The second electron miniband of a nonpolar GaN/AlGaN superlattice with five layers in 7.8 nm

At zero in-plane momentum, an electron's envelope u(z) has H = −(d/dz) p (d/dz) + V, with p = (38.1/m) meV nm² for a relative mass m. These model layers repeat without end:

layer | material | d (nm) | V (meV) | m
1 | Al0.5Ga0.5N | 0.8 | 850 | 0.26
2 | GaN | 2 | 0 | 0.2
3 | Al0.1Ga0.9N | 1 | 160 | 0.21
4 | Al0.5Ga0.5N | 1 | 850 | 0.26
5 | GaN | 3 | 0 | 0.2

Enclose miniband 2 for all Bloch vectors, in meV.

All bounds are rounded outwards (lower ones down, upper ones up). Widths, gaps and percentages come from the printed bounds.

A free (Neumann) cut lets u jump, so it can only lower the levels. A hard (Dirichlet) one forces u = 0, and can only raise them. Neither leaves any dependence on the Bloch vector. Cutting all five interfaces leaves boxes with levels V + p(jπ/d)², from j = 0 if free and j = 1 if hard. Here p ≈ 146.54, 190.50, 181.43, 146.54, 190.50 and pπ²/d² ≈ 2259.8, 470.04, 1790.6, 1446.3, 208.91. Rounded outwards, the free levels start 0, 0, 160 and the hard ones 209, 471, 836.

Cutting through the middles of layers 1 and 4 leaves two wells.

between layers | lowest free levels ≥ | lowest hard levels ≤
1 and 4 | 128.4, 448.0 | 159.2, 576.8
4 and 1 | 98.0, 386.3 | 126.9, 509.1

Sorted, these put miniband 2 in [128.4, 159.2] and miniband 3 above 386.3, which proves a gap between them.

Each level is certified by a count. A layer's solution with end values u and w gives ⟨H − E⟩ = a(u² + w²) − 2buw, where q = √(|E − V|/p), a = pq cot qd and b = pq/sin qd (hyperbolic if E < V). Adding these forms gives an exact Schur complement, a cyclic matrix in which neighbouring interfaces couple by −b (the last by +b if u is antiperiodic). So the levels below E number Σ ⌊qd/π⌋, over layers with E > V, plus that matrix's negative pivots (Wittrick–Williams).

By Floquet theory the bottom of miniband 2 is the second antiperiodic level. At E = 143.5, with p and q unrounded in the later columns:

layer | E − V | q | qd | a | b
1 | −706.5 | 2.1957 | 1.757 | 341.53 | 114.50
2 | 143.5 | 0.8679 | 1.736 | −27.54 | 167.62
3 | −16.5 | 0.3016 | 0.302 | 186.90 | 178.71
4 | −706.5 | 2.1957 | 2.196 | 329.83 | 72.51
5 | 143.5 | 0.8679 | 2.604 | −277.18 | 322.75

From the interface before layer 1, the diagonal is 64.35, 313.99, 159.36, 516.73, 52.65 and the corner entry 322.75. These rounded entries have pivots 64.4, 110, −95.5, 851, 4.6, of the same signs as the exact ones, so the count is 0 + 1 = 1 and the bottom is above 143.5.

The top of miniband 2 is the second periodic level. At E = 149.4:

layer | E − V | q | qd | a | b
1 | −700.6 | 2.1865 | 1.749 | 340.399 | 114.919
2 | 149.4 | 0.8856 | 1.771 | −34.262 | 172.147
3 | −10.6 | 0.2417 | 0.242 | 184.948 | 179.674
4 | −700.6 | 2.1865 | 2.187 | 328.599 | 72.886
5 | 149.4 | 0.8856 | 2.657 | −320.245 | 361.963

From the interface before layer 1, the diagonal is 20.154, 306.137, 150.686, 513.547, 8.354 and the corner entry −361.963. These rounded entries have pivots 20.2, −349, 236, 377, −1.6, of the same signs as the exact ones, so the count is 0 + 2 = 2 and the top is below 149.4.

Bisecting on the same count gives the levels for each choice of cut:

cut at | bottom ≥ | top ≤ | excess over the last row's width | time
every interface | 0 | 471 | 7965% | –
every barrier | 128.4 | 159.2 | 427% | 0.1 s
middle of layer 1 only | 131.4 | 156.3 | 326% | 34 ms on average
middle of layer 2 only | 114 | 377 | 4403% | –
middle of layer 3 only | 114.9 | 203.7 | 1421% | –
middle of layer 4 only | 142.61 | 149.83 | 24% | –
middle of layer 5 only | 111 | 410 | 5020% | –
no cut | 143.55 | 149.39 | – | 28 ms

The free cut in layer 1 loses about 12 at the bottom. Adding γu² just after it and subtracting γu² just before it changes nothing in the uncut crystal, but makes the bound 140.59 at γ = 190, 143.55 at γ = 380 and 130.29 at γ = 750 meV nm. These γ are chosen from the uncut crystal's edge state, as about half, once and twice its p(du/dz)/u ≈ 376 there.

With no cut, the bottom is also at most 143.56 and the top at least 149.38, so the width lies in [5.82, 5.84]. Miniband 1 ends in [110.23, 110.24], so the gap below lies in [33.31, 33.33]. Miniband 3 starts in [409.75, 409.76], so the gap above lies in [260.36, 260.38].